# Decoupling the two spins with squares of Cholesky vectors: 6 electrons in 5 orbitals of cis-dichloroethylene with its Cl1–C2–C3–Cl4 dihedral at 0°

cis-dichloroethylene (C₂H₂Cl₂, SMILES Cl/C=C\Cl, with its heavy atoms numbered from the left), with its Cl1–C2–C3–Cl4 dihedral at 0°. Bond lengths in Å: C2–C3 1.32; C3–Cl4 1.71. We keep 6 electrons in 5 localized RHF/cc-pVDZ orbitals, and freeze the other 42. Filled in the mean field: 1 = σ(C3–Cl4), 2 = p(Cl4), 3 = π(C2–C3). Empty: 4 = π*(C2–C3), 5 = σ*(C3–Cl4). The exchange integrals (pq|pq) listed below are rounded up, to keep the repulsion positive.

H = Σ h_pq E_pq + ½ Σ (pq|rs) (E_pq E_rs − δ_qr E_ps), where E_pq = a†_p↑ a_q↑ + a†_p↓ a_q↓. It is defined by these rounded integrals, in units of 5 millihartree, with h_pq = h_qp and (pq|rs) = (qp|rs) = (rs|pq). Any others are zero.
h11 = −605, h22 = −463, h33 = −409, h44 = −353, h55 = −427, h12 = 4, h15 = −4, h34 = 51
(11|11) = 132, (11|22) = 88, (11|33) = 69, (11|44) = 73, (11|55) = 113, (22|22) = 106, (22|33) = 46, (22|44) = 48, (22|55) = 81, (33|33) = 93, (33|44) = 92, (33|55) = 73, (44|44) = 97, (44|55) = 77, (55|55) = 110
(12|12) = 7, (13|13) = 3, (14|14) = 3, (15|15) = 27, (25|25) = 4, (34|34) = 27, (35|35) = 3, (45|45) = 4
(11|15) = 3, (11|34) = −19, (22|15) = −17, (22|34) = −8, (33|12) = −2, (33|15) = 17, (44|12) = −1, (44|15) = 18, (55|15) = 10, (55|34) = −20
(12|25) = −4, (12|34) = −1, (13|14) = −2, (13|35) = 2, (13|45) = −3, (14|35) = −2, (14|45) = 3, (15|34) = −8, (35|45) = −3

Proved bounds are rounded outwards, and the gaps between them come from the printed numbers. Means, estimates and other approximate numbers below are rounded one at a time, so a list of them can miss its exact total in the last digit, and one that shows as zero may just be small. The bounds and gains that are used to compare choices come from unrounded coefficients, so a proof with rounded ones can differ from them. Choices that are combined are tuned again together, so their gains do not simply add.

The aim is to bound the lowest energy E of 6 electrons from below. Every level has a state with three electrons of each spin. One spin then has 10 states, against 100 for both together. So the plan is to pay for the repulsion between opposite spins with squares, and to solve what is left for each spin exactly.

## A trial state

H is small enough to diagonalize numerically, so we use the ground state and its energy to choose a short trial state, allowing up to seven configurations and 26 determinants in all. For an upper bound, mix these configurations, where |↑2↓↑↓⟩ means a†_1↑ a†_2↑ a†_2↓ a†_3↓ a†_4↑ a†_5↓ acting on the vacuum, and so on:
φ1 = |22200⟩
φ2 = |22020⟩
φ3 = |02202⟩
φ4 = |↑2↑↓↓⟩ − 2|↑2↓↑↓⟩ + |↑2↓↓↑⟩ + |↓2↑↑↓⟩ − 2|↓2↑↓↑⟩ + |↓2↓↑↑⟩
φ5 = |02022⟩
The determinant |22200⟩ has the energy −2·605 − 2·463 − 2·409 + 132 + 106 + 93 + 4·88 + 4·69 + 4·46 − 2·7 − 2·3 = −1831. By the Slater–Condon rules, the lower triangle of ⟨φi|H + 1831|φj⟩ is
φ1: 0
φ2: 27, 140
φ3: 27, 0, 328
φ4: −48, −30, −30, 3042
φ5: 0, 27, 27, −48, 466
Take ψ = 200 φ1 − 37 φ2 − 16 φ3 + 3 φ4 + 3 φ5. Then ⟨ψ|H + 1831|ψ⟩ = −322710 and ⟨ψ|ψ⟩ = 41742, so E ≤ −1831 − 322710/41742 ≤ −1838.73.

## The repulsion between the spins

For one spin, let δn1 be the occupation of orbital 1 less its value in φ1, let T12 = a†_1 a_2 + a†_2 a_1, and so on, and let X_pq be δn_p for p = q and T_pq for p < q. Then
H = −737 + H↑ + H↓ + C, with C = Σ (pq|rs) X_pq↑ X_rs↓.
Here H↑ has all the terms that act only on up electrons, along with the mean field of the down electrons in φ1, and likewise H↓. Eliminate δn5, since the δn add up to zero, and factorize C by Cholesky's method, each time taking the largest remaining diagonal element among the T that excite φ1. With the vectors rounded, and their weights lowered to keep the rest positive,
C = 26.8 L1↑ L1↓ + 24.4 L2↑ L2↓ + 3.9 L3↑ L3↓ + 2.9 L4↑ L4↓ + 1.6 L5↑ L5↓ + C′
L1 = T15 − 0.26 δn1 − δn2 + 0.26 δn3 + 0.3 δn4 − 0.3 T34
L2 = T34 − 0.04 δn1 + 0.16 δn2 + 0.9 δn3 + 0.91 δn4 − 0.04 T12
L3 = T25 − T12
L4 = T14 − 0.67 T13 − 0.67 T35 + T45
L5 = T35 + 0.41 T13 − 0.03 T14 − 0.62 T45
Exact elimination shows that the matrix of C′ is positive too, so C′ is a sum of more such terms.

## The plain squares

The square (L↑ + L↓)² shows that L↑ L↓ ≥ −½ L↑² − ½ L↓². Using this for every term cancels the repulsion within each spin too, and leaves each spin the one-electron operator
F = −579 − 113 δn1 − 41.5 δn2 − 56 δn3 + 7.5 δn4 + 33 δn5 − 5 T15 − 0.5 T34
Its lowest eigenvalue, rounded down and checked in exact arithmetic, gives Onsager's bound, E ≥ −737 − 2·579.18 = −1895.36, which is about 56.63 below the upper bound. In φ1, each T_ia from a filled to an empty orbital has ⟨T_ia²⟩ = 1, so these squares have the mean Σ (ia|ia) = 3 + 27 + 4 + 27 + 3 = 64.

## Squares that nearly vanish

Let A be the anti-Hermitian partner of L, with a†_i a_a − a†_a a_i in place of each such T_ia, and no other terms. Then L + A annihilates φ1. For any w > 0 and any y,
w |L↑ + y A↑ + L↓/4w|² = ½ L↑ L↓ + w |L↑ + y A↑|² + L↓²/16w,
where |B|² = B†B, and the same square with the spins exchanged pays for the other half. The plain square has w = ¼ and y = 0. With y near 1, a larger w lowers φ1 less, but lowers the state that L excites more. Suppose that L has the weight K, and that the state excited by its first T lies Δ above φ1 in F. If nothing else mattered, the best values would be w = √(Δ² + K²)/4K and y = Δ/√(Δ² + K²), and would raise the bound by K + Δ − √(Δ² + K²).

That estimate takes each vector alone, and ignores all other states and terms. The last column is what each really adds to those above it, with every w and y tuned (computed, not proved).

| vector | K | Δ | estimated w | estimated gain | computed gain |
| --- | --- | --- | --- | --- | --- |
| L1 | 26.8 | 146 | 1.4 | 24.36 | 24.83 |
| L2 | 24.4 | 63.5 | 0.7 | 19.87 | 18.11 |
| L3 | 3.9 | 74.5 | 4.8 | 3.80 | 3.42 |
| L4 | 2.9 | 120.5 | 10.4 | 2.87 | 3.70 |
| L5 | 1.6 | 89 | 13.9 | 1.59 | 0.95 |

Treat L1, L2, L3, L4 and L5, and keep the plain squares for the rest. Each spin is then left with the matrix F − Σ K (w |L + y A|² + L²/16w − ½ L²). Rounding can spoil the best w and y, so for a proof we tune them three times, with different safety margins, and keep the best rounded set.
Tuning gives (w, y) = (0.84, 0.91) for L1, (w, y) = (0.5, 0.87) for L2, (w, y) = (2.5, 0.95) for L3, (w, y) = (1.5, 1.07) for L4 and (w, y) = (1.32, 0.86) for L5. With one spin's occupations written in a row, the lowest diagonal elements of its matrix are then about
11100: −553.4, 11010: −547.5, 10110: −549.4, 11001: −511.4, 10101: −551.1, 10011: −552.0, 01011: −520.7, 00111: −537.8
Its lowest eigenvector has a weight of about 0.94 on the mean field, and its lowest eigenvalue is at least −553.68. So E ≥ −737 − 2·553.68 = −1844.36.

The lower bound is at most 5.63 below the upper bound. Evaluating each nonnegative part in ψ shows where that slack lies.

| part | slack |
| --- | --- |
| the squares for L1 | 1.21 |
| the squares for L2 | 0.74 |
| the squares for L3 | 0.39 |
| the squares for L4 | 0.60 |
| the squares for L5 | 0.29 |
| the plain squares for the rest of C | 1.26 |
| each spin's matrix, above its lowest eigenvalue | 1.13 |
| rounding of the total and of the rows above | 0.01 |

We also tried measuring each X in the squares from a new centre, found by a numerical search. A proof with the new centres raises the bound by only about 0.48, so keep the simpler one.

## Result

So −1844.36 ≤ E ≤ −1838.73 is proved for this Hamiltonian. The window is 5.63 wide (about 28 millihartree), against the 7.73 by which the upper bound lies below the mean-field determinant. Diagonalizing in floating point gives E ≈ −1838.84, which isn't part of the proof.

# The same method for 6 electrons in 5 orbitals of cis-dichloroethylene with its Cl1–C2–C3–Cl4 dihedral at 50°

cis-dichloroethylene (C₂H₂Cl₂, SMILES Cl/C=C\Cl, with its heavy atoms numbered from the left), turned about its C2–C3 bond so that the dihedral Cl1–C2–C3–Cl4 is 50° (from 0°). Bond lengths in Å: C2–C3 1.32; C3–Cl4 1.71. We keep 6 electrons in 5 localized RHF/cc-pVDZ orbitals, and freeze the other 42. Filled in the mean field: 1 = σ(C3–Cl4), 2 = p(Cl4), 3 = π(C2–C3). Empty: 4 = π*(C2–C3), 5 = σ*(C3–Cl4). The exchange integrals (pq|pq) listed below are rounded up, to keep the repulsion positive.

H = Σ h_pq E_pq + ½ Σ (pq|rs) (E_pq E_rs − δ_qr E_ps), where E_pq = a†_p↑ a_q↑ + a†_p↓ a_q↓. It is defined by these rounded integrals, in millihartree, with h_pq = h_qp and (pq|rs) = (qp|rs) = (rs|pq). Any others are zero.
h11 = −3013, h22 = −2316, h33 = −2039, h44 = −1769, h55 = −2137, h12 = 23, h13 = −75, h14 = 19, h15 = −18, h23 = 58, h24 = 4, h25 = 2, h34 = 255, h35 = −13, h45 = −28
(11|11) = 655, (11|22) = 440, (11|33) = 346, (11|44) = 364, (11|55) = 562, (22|22) = 528, (22|33) = 231, (22|44) = 241, (22|55) = 402, (33|33) = 462, (33|44) = 462, (33|55) = 363, (44|44) = 485, (44|55) = 384, (55|55) = 549
(12|12) = 31, (13|13) = 13, (14|14) = 14, (15|15) = 135, (23|23) = 2, (24|24) = 3, (25|25) = 20, (34|34) = 134, (35|35) = 13, (45|45) = 20
(11|12) = −2, (11|13) = 8, (11|14) = −8, (11|15) = 15, (11|23) = −12, (11|24) = −1, (11|25) = −2, (11|34) = −94, (11|35) = 2, (11|45) = −9, (22|12) = −1, (22|13) = 6, (22|14) = −1, (22|15) = −87, (22|23) = −4, (22|24) = −15, (22|25) = −1, (22|34) = −39, (22|35) = 3, (22|45) = −7, (33|12) = −9, (33|13) = 4, (33|14) = −5, (33|15) = 83, (33|23) = −1, (33|24) = 12, (33|25) = 1, (33|35) = 3, (33|45) = −2, (44|12) = −7, (44|13) = 4, (44|14) = −6, (44|15) = 89, (44|23) = −1, (44|24) = 12, (44|35) = 1, (44|45) = −4, (55|12) = −2, (55|13) = 4, (55|14) = −4, (55|15) = 52, (55|23) = −8, (55|25) = −1, (55|34) = −100, (55|45) = −5
(12|13) = −6, (12|14) = 4, (12|15) = −1, (12|23) = 1, (12|24) = 1, (12|25) = −21, (12|34) = −4, (12|35) = −2, (12|45) = 5, (13|14) = −12, (13|15) = −1, (13|23) = −1, (13|25) = 1, (13|34) = −3, (13|35) = 11, (13|45) = −14, (14|15) = −2, (14|23) = 1, (14|24) = −1, (14|25) = 1, (14|34) = 2, (14|35) = −12, (14|45) = 15, (15|23) = −2, (15|24) = 9, (15|34) = −38, (15|35) = −2, (15|45) = 3, (23|25) = −1, (23|34) = 7, (23|45) = 1, (24|25) = −1, (24|34) = 3, (25|35) = −1, (34|35) = −1, (34|45) = 1, (35|45) = −14

The aim is to bound the lowest energy E of 6 electrons from below. Every level has a state with three electrons of each spin. One spin then has 10 states, against 100 for both together.

## A trial state

H is small enough to diagonalize numerically, so we use the ground state and its energy to choose a short trial state, allowing up to seven configurations and 26 determinants in all. For an upper bound, mix these configurations, where |220↑↓⟩ means a†_1↑ a†_1↓ a†_2↑ a†_2↓ a†_4↑ a†_5↓ acting on the vacuum, and so on:
φ1 = |22200⟩
φ2 = |22020⟩
φ3 = |02202⟩
φ4 = |↑2↑↓↓⟩ − 2|↑2↓↑↓⟩ + |↑2↓↓↑⟩ + |↓2↑↑↓⟩ − 2|↓2↑↓↑⟩ + |↓2↓↑↑⟩
φ5 = |02022⟩
φ6 = |220↑↓⟩ − |220↓↑⟩
φ7 = |20202⟩
The determinant |22200⟩ has the energy −2·3013 − 2·2316 − 2·2039 + 655 + 528 + 462 + 4·440 + 4·346 + 4·231 − 2·31 − 2·13 − 2·2 = −9115. By the Slater–Condon rules, the lower triangle of ⟨φi|H + 9115|φj⟩ is
φ1: 0
φ2: 134, 671
φ3: 135, 0, 1584
φ4: −228, −144, −144, 14760
φ5: 0, 135, 134, −228, 2255
φ6: −2, −122, 0, 276, 4, 1604
φ7: 20, 0, 31, 0, 0, 0, 1165
Take ψ = 200 φ1 − 38 φ2 − 17 φ3 + 3 φ4 + 3 φ5 − 3 φ6 − 3 φ7. Then ⟨ψ|H + 9115|ψ⟩ = −1675970 and ⟨ψ|ψ⟩ = 41877, so E ≤ −9115 − 1675970/41877 ≤ −9155.0.

## The repulsion between the spins

For one spin, let δn1 be the occupation of orbital 1 less its value in φ1, let T12 = a†_1 a_2 + a†_2 a_1, and so on, and let X_pq be δn_p for p = q and T_pq for p < q. Then
H = −3679 + H↑ + H↓ + C, with C = Σ (pq|rs) X_pq↑ X_rs↓.
Eliminate δn5, since the δn add up to zero, and factorize C by Cholesky's method, each time taking the largest remaining diagonal element among the T that excite φ1. Stop when that element is 2 millihartree or less. With the vectors rounded, and their weights lowered to keep the rest positive,
C = 132 L1↑ L1↓ + 122 L2↑ L2↓ + 19 L3↑ L3↓ + 13 L4↑ L4↓ + 3 L5↑ L5↓ + C′
L1 = T15 − 0.27 δn1 − 1.03 δn2 + 0.23 δn3 + 0.27 δn4 − 0.01 T12 − 0.01 T13 − 0.01 T14 − 0.01 T23 + 0.07 T24 − 0.28 T34 − 0.01 T35 + 0.02 T45
L2 = T34 − 0.03 δn1 + 0.19 δn2 + 0.88 δn3 + 0.89 δn4 − 0.04 T12 − 0.03 T13 + 0.01 T14 − 0.01 T15 + 0.05 T23 + 0.05 T24 − 0.01 T35 + 0.01 T45
L3 = T25 − 0.05 δn1 + 0.1 δn3 + 0.05 δn4 − 1.05 T12 + 0.05 T13 + 0.05 T14 − 0.05 T23 − 0.05 T24 − 0.05 T35
L4 = T14 − 0.31 δn1 + 0.1 δn2 − 0.13 δn3 − 0.2 δn4 + 0.36 T12 − 0.86 T13 − 0.05 T15 + 0.07 T23 − 0.07 T24 + 0.03 T34 − 0.86 T35 + 1.08 T45
L5 = T35 − 0.58 δn1 + 0.9 δn2 + 0.91 δn3 + 0.08 δn4 + 0.29 T12 + 0.42 T13 − 0.23 T14 − 0.38 T15 + 0.24 T23 − 0.2 T24 − 0.02 T25 + 0.06 T34 − 0.57 T45
Exact elimination shows that the matrix of C′ is positive too, so C′ is a sum of more such terms.

## The plain squares

The square (L↑ + L↓)² shows that L↑ L↓ ≥ −½ L↑² − ½ L↓². Using this for every term cancels the repulsion within each spin too, and leaves each spin the one-electron operator
F = −2877.5 − 555 δn1 − 210 δn2 − 273 δn3 + 37 δn4 + 148.5 δn5 + 1.5 T12 − 45.5 T13 − 2.5 T14 − 32 T15 + 28.5 T23 − 8 T24 − 0.5 T25 + 2 T34 + 2 T35 − 57.5 T45
Its lowest eigenvalue, rounded down and checked in exact arithmetic, gives Onsager's bound, E ≥ −3679 − 2·2879.4 = −9437.8, which is about 282.8 below the upper bound. In φ1, each T_ia from a filled to an empty orbital has ⟨T_ia²⟩ = 1, so these squares have the mean Σ (ia|ia) = 14 + 135 + 3 + 20 + 134 + 13 = 319.

## Squares that nearly vanish

The last column is what each really adds to those above it, with every w and y tuned (computed, not proved).

| vector | K | Δ | estimated w | estimated gain | computed gain |
| --- | --- | --- | --- | --- | --- |
| L1 | 132 | 703.5 | 1.4 | 119.7 | 119.6 |
| L2 | 122 | 310 | 0.7 | 98.9 | 84.4 |
| L3 | 19 | 358.5 | 4.7 | 18.5 | 20.2 |
| L4 | 13 | 592 | 11.4 | 12.9 | 19.5 |
| L5 | 3 | 421.5 | 35.1 | 3.0 | 2.7 |

Treat L1, L2, L3, L4 and L5, and keep the plain squares for the rest.
Tuning gives (w, y) = (0.69, 0.95) for L1, (w, y) = (0.48, 0.86) for L2, (w, y) = (1.34, 1.04) for L3, (w, y) = (0.95, 1.06) for L4 and (w, y) = (0.57, 1.04) for L5. With one spin's occupations written in a row, the lowest diagonal elements of its matrix are then about
11100: −2755, 11010: −2699, 10110: −2672, 11001: −2517, 10101: −2630, 01101: −2455, 10011: −2599, 00111: −2471
Its lowest eigenvector has a weight of about 0.99 on the mean field, and its lowest eigenvalue is at least −2756.6. So E ≥ −3679 − 2·2756.6 = −9192.2.

The lower bound is at most 37.2 below the upper bound.

| part | slack |
| --- | --- |
| the squares for L1 | 7.5 |
| the squares for L2 | 4.3 |
| the squares for L3 | 1.9 |
| the squares for L4 | 3.8 |
| the squares for L5 | 1.0 |
| the plain squares for the rest of C | 9.9 |
| each spin's matrix, above its lowest eigenvalue | 8.9 |
| rounding of the total and of the rows above | −0.1 |

We also tried measuring each X in the squares from a new centre, found by a numerical search. A proof with the new centres raises the bound by only about 1.4, so keep the simpler one.

## Result

So −9192.2 ≤ E ≤ −9155.0 is proved for this Hamiltonian. The window is 37.2 millihartree wide, against the 40 by which the upper bound lies below the mean-field determinant. Diagonalizing in floating point gives E ≈ −9156.3, which isn't part of the proof.

# The same method for 6 electrons in 5 orbitals of cis-dichloroethylene with its Cl1–C2–C3–Cl4 dihedral at 88°

cis-dichloroethylene (C₂H₂Cl₂, SMILES Cl/C=C\Cl, with its heavy atoms numbered from the left), turned about its C2–C3 bond so that the dihedral Cl1–C2–C3–Cl4 is 88° (from 0°). Bond lengths in Å: C2–C3 1.32; C3–Cl4 1.71. We keep 6 electrons in 5 localized RHF/cc-pVDZ orbitals, and freeze the other 42. Filled in the mean field: 1 = σ(C3–Cl4), 2 = p(Cl4), 3 = π(C2–C3). Empty: 4 = π*(C2–C3), 5 = σ*(C3–Cl4). The exchange integrals (pq|pq) listed below are rounded up, to keep the repulsion positive.

H = Σ h_pq E_pq + ½ Σ (pq|rs) (E_pq E_rs − δ_qr E_ps), where E_pq = a†_p↑ a_q↑ + a†_p↓ a_q↓. It is defined by these rounded integrals, in millihartree, with h_pq = h_qp and (pq|rs) = (qp|rs) = (rs|pq). Any others are zero.
h11 = −2985, h22 = −2321, h33 = −2018, h44 = −1775, h55 = −2141, h12 = 25, h13 = −133, h14 = 28, h15 = −8, h23 = 64, h24 = 2, h25 = 2, h34 = 250, h35 = −22, h45 = −43
(11|11) = 648, (11|22) = 438, (11|33) = 345, (11|44) = 361, (11|55) = 556, (22|22) = 530, (22|33) = 234, (22|44) = 243, (22|55) = 398, (33|33) = 457, (33|44) = 458, (33|55) = 364, (44|44) = 478, (44|55) = 383, (55|55) = 546
(12|12) = 30, (13|13) = 14, (14|14) = 14, (15|15) = 135, (23|23) = 2, (24|24) = 3, (25|25) = 19, (34|34) = 132, (35|35) = 13, (45|45) = 19
(11|12) = −2, (11|13) = 16, (11|14) = −13, (11|15) = 12, (11|23) = −12, (11|25) = −2, (11|34) = −92, (11|35) = 3, (11|45) = −17, (22|12) = −1, (22|13) = 10, (22|14) = −1, (22|15) = −88, (22|23) = −3, (22|24) = −11, (22|25) = −1, (22|34) = −39, (22|35) = 4, (22|45) = −13, (33|12) = −10, (33|13) = 8, (33|14) = −8, (33|15) = 81, (33|23) = −2, (33|24) = 9, (33|25) = 1, (33|35) = 5, (33|45) = −4, (44|12) = −8, (44|13) = 7, (44|14) = −10, (44|15) = 85, (44|23) = −1, (44|24) = 10, (44|35) = 3, (44|45) = −6, (55|12) = −2, (55|13) = 9, (55|14) = −7, (55|15) = 54, (55|23) = −7, (55|25) = −2, (55|34) = −98, (55|35) = 1, (55|45) = −10
(12|13) = −6, (12|14) = 4, (12|15) = −1, (12|23) = 2, (12|24) = 2, (12|25) = −20, (12|34) = −3, (12|35) = −2, (12|45) = 4, (13|14) = −12, (13|15) = −1, (13|23) = −2, (13|25) = 1, (13|34) = −6, (13|35) = 11, (13|45) = −13, (14|15) = −5, (14|23) = 1, (14|24) = −1, (14|34) = 3, (14|35) = −11, (14|45) = 14, (15|23) = −2, (15|24) = 7, (15|34) = −37, (15|35) = −3, (15|45) = 5, (23|25) = −1, (23|34) = 6, (23|35) = −1, (23|45) = 1, (24|25) = −2, (24|34) = 3, (25|34) = 1, (34|35) = −1, (34|45) = 2, (35|45) = −13

The aim is to bound the lowest energy E of 6 electrons from below. Every level has a state with three electrons of each spin. One spin then has 10 states, against 100 for both together.

## A trial state

H is small enough to diagonalize numerically, so we use the ground state and its energy to choose a short trial state, allowing up to seven configurations and 26 determinants in all. For an upper bound, mix these configurations, where |220↑↓⟩ means a†_1↑ a†_1↓ a†_2↑ a†_2↓ a†_4↑ a†_5↓ acting on the vacuum, and so on:
φ1 = |22200⟩
φ2 = |22020⟩
φ3 = |02202⟩
φ4 = |↑2↓↑↓⟩ − |↑2↓↓↑⟩ − |↓2↑↑↓⟩ + |↓2↑↓↑⟩
φ5 = |220↑↓⟩ − |220↓↑⟩
φ6 = |↑2↓20⟩ − |↓2↑20⟩
φ7 = |02022⟩
The determinant |22200⟩ has the energy −2·2985 − 2·2321 − 2·2018 + 648 + 530 + 457 + 4·438 + 4·345 + 4·234 − 2·30 − 2·14 − 2·2 = −9037. By the Slater–Condon rules, the lower triangle of ⟨φi|H + 9037|φj⟩ is
φ1: 0
φ2: 132, 605
φ3: 135, 0, 1526
φ4: 96, 22, 22, 3724
φ5: −2, −204, 0, −332, 1452
φ6: −6, −176, 0, −364, −30, 1958
φ7: 0, 135, 132, 96, 10, −6, 2131
Take ψ = 100 φ1 − 22 φ2 − 9 φ3 − 3 φ4 − 4 φ5 − 2 φ6 + 2 φ7. Then ⟨ψ|H + 9037|ψ⟩ = −465882 and ⟨ψ|ψ⟩ = 10645, so E ≤ −9037 − 465882/10645 ≤ −9080.7.

## The repulsion between the spins

For one spin, let δn1 be the occupation of orbital 1 less its value in φ1, let T12 = a†_1 a_2 + a†_2 a_1, and so on, and let X_pq be δn_p for p = q and T_pq for p < q. Then
H = −3669 + H↑ + H↓ + C, with C = Σ (pq|rs) X_pq↑ X_rs↓.
Eliminate δn5, since the δn add up to zero, and factorize C by Cholesky's method, each time taking the largest remaining diagonal element among the T that excite φ1. With the vectors rounded, and their weights lowered to keep the rest positive,
C = 133 L1↑ L1↓ + 120 L2↑ L2↓ + 18 L3↑ L3↓ + 13 L4↑ L4↓ + 4 L5↑ L5↓ + 2 L6↑ L6↓ + C′
L1 = T15 − 0.31 δn1 − 1.05 δn2 + 0.2 δn3 + 0.23 δn4 − 0.01 T12 − 0.01 T13 − 0.04 T14 − 0.01 T23 + 0.05 T24 − 0.27 T34 − 0.02 T35 + 0.04 T45
L2 = T34 − 0.04 δn1 + 0.17 δn2 + 0.86 δn3 + 0.87 δn4 − 0.03 T12 − 0.05 T13 + 0.01 T14 − 0.01 T15 + 0.05 T23 + 0.04 T24 + 0.01 T25 − 0.01 T35 + 0.03 T45
L3 = T25 + 0.04 δn2 + 0.1 δn3 + 0.05 δn4 − 1.05 T12 + 0.06 T13 − 0.06 T23 − 0.11 T24 − 0.01 T34
L4 = T14 − 0.55 δn1 + 0.02 δn2 − 0.07 δn3 − 0.2 δn4 + 0.29 T12 − 0.87 T13 + 0.02 T15 + 0.06 T23 − 0.06 T24 + 0.03 T34 − 0.81 T35 + 1.03 T45
L5 = T35 − 1.06 δn1 + 0.14 δn2 + 1.1 δn3 + 0.35 δn4 + 0.22 T12 + 0.4 T13 − 0.13 T14 − 0.03 T15 − 0.08 T23 − 0.1 T24 − 0.05 T34 − 0.46 T45
L6 = T24 + 0.65 δn1 − 2.16 δn2 + 1.9 δn3 + 2.02 δn4 + 0.21 T12 − 0.04 T13 − 0.02 T14 + 0.18 T15 − 0.13 T23 − 0.03 T25 − 0.01 T34 − 0.02 T35 + 0.1 T45
Exact elimination shows that the matrix of C′ is positive too, so C′ is a sum of more such terms.

## The plain squares

The square (L↑ + L↓)² shows that L↑ L↓ ≥ −½ L↑² − ½ L↓². Using this for every term cancels the repulsion within each spin too, and leaves each spin the one-electron operator
F = −2842 − 543.5 δn1 − 209 δn2 − 255 δn3 + 26 δn4 + 129 δn5 + 2 T12 − 78 T13 − 5 T14 − 33.5 T15 + 34 T23 − 6.5 T24 + 0.5 T25 + 0.5 T34 − T35 − 99 T45
Its lowest eigenvalue, rounded down and checked in exact arithmetic, gives Onsager's bound, E ≥ −3669 − 2·2844.1 = −9357.2, which is about 276.5 below the upper bound. In φ1, each T_ia from a filled to an empty orbital has ⟨T_ia²⟩ = 1, so these squares have the mean Σ (ia|ia) = 14 + 135 + 3 + 19 + 132 + 13 = 316.

## Squares that nearly vanish

The last column is what each really adds to those above it, with every w and y tuned (computed, not proved).

| vector | K | Δ | estimated w | estimated gain | computed gain |
| --- | --- | --- | --- | --- | --- |
| L1 | 133 | 672.5 | 1.3 | 120.0 | 118.3 |
| L2 | 120 | 281 | 0.6 | 95.4 | 71.5 |
| L3 | 18 | 338 | 4.7 | 17.5 | 17.7 |
| L4 | 13 | 569.5 | 11.0 | 12.9 | 14.5 |
| L5 | 4 | 384 | 24.0 | 4.0 | 2.6 |
| L6 | 2 | 235 | 29.4 | 2.0 | 0.8 |

Treat L1, L2, L3, L4 and L5, and keep the plain squares for the rest.
Tuning gives (w, y) = (0.56, 0.93) for L1, (w, y) = (0.38, 0.77) for L2, (w, y) = (0.8, 0.99) for L3, (w, y) = (0.57, 0.97) for L4 and (w, y) = (0.43, 0.87) for L5. With one spin's occupations written in a row, the lowest diagonal elements of its matrix are then about
11100: −2731, 11010: −2626, 10110: −2603, 01110: −2308, 11001: −2483, 10101: −2542, 01101: −2369, 10011: −2450
Its lowest eigenvector has a weight of about 0.99 on the mean field, and its lowest eigenvalue is at least −2732.5. So E ≥ −3669 − 2·2732.5 = −9134.

The lower bound is at most 53.3 below the upper bound.

| part | slack |
| --- | --- |
| the squares for L1 | 11.0 |
| the squares for L2 | 8.1 |
| the squares for L3 | 3.2 |
| the squares for L4 | 4.6 |
| the squares for L5 | 1.6 |
| the plain squares for the rest of C | 10.5 |
| each spin's matrix, above its lowest eigenvalue | 14.2 |
| rounding of the total and of the rows above | 0.1 |

We also tried measuring each X in the squares from a new centre, found by a numerical search. It was still not worth treating any other vector. A proof with the new centres raises the bound by only about 3.8, so keep the simpler one.

## Result

So −9134.0 ≤ E ≤ −9080.7 is proved for this Hamiltonian. The window is 53.3 millihartree wide, against the 43.7 by which the upper bound lies below the mean-field determinant. Diagonalizing in floating point gives E ≈ −9082.8, which isn't part of the proof.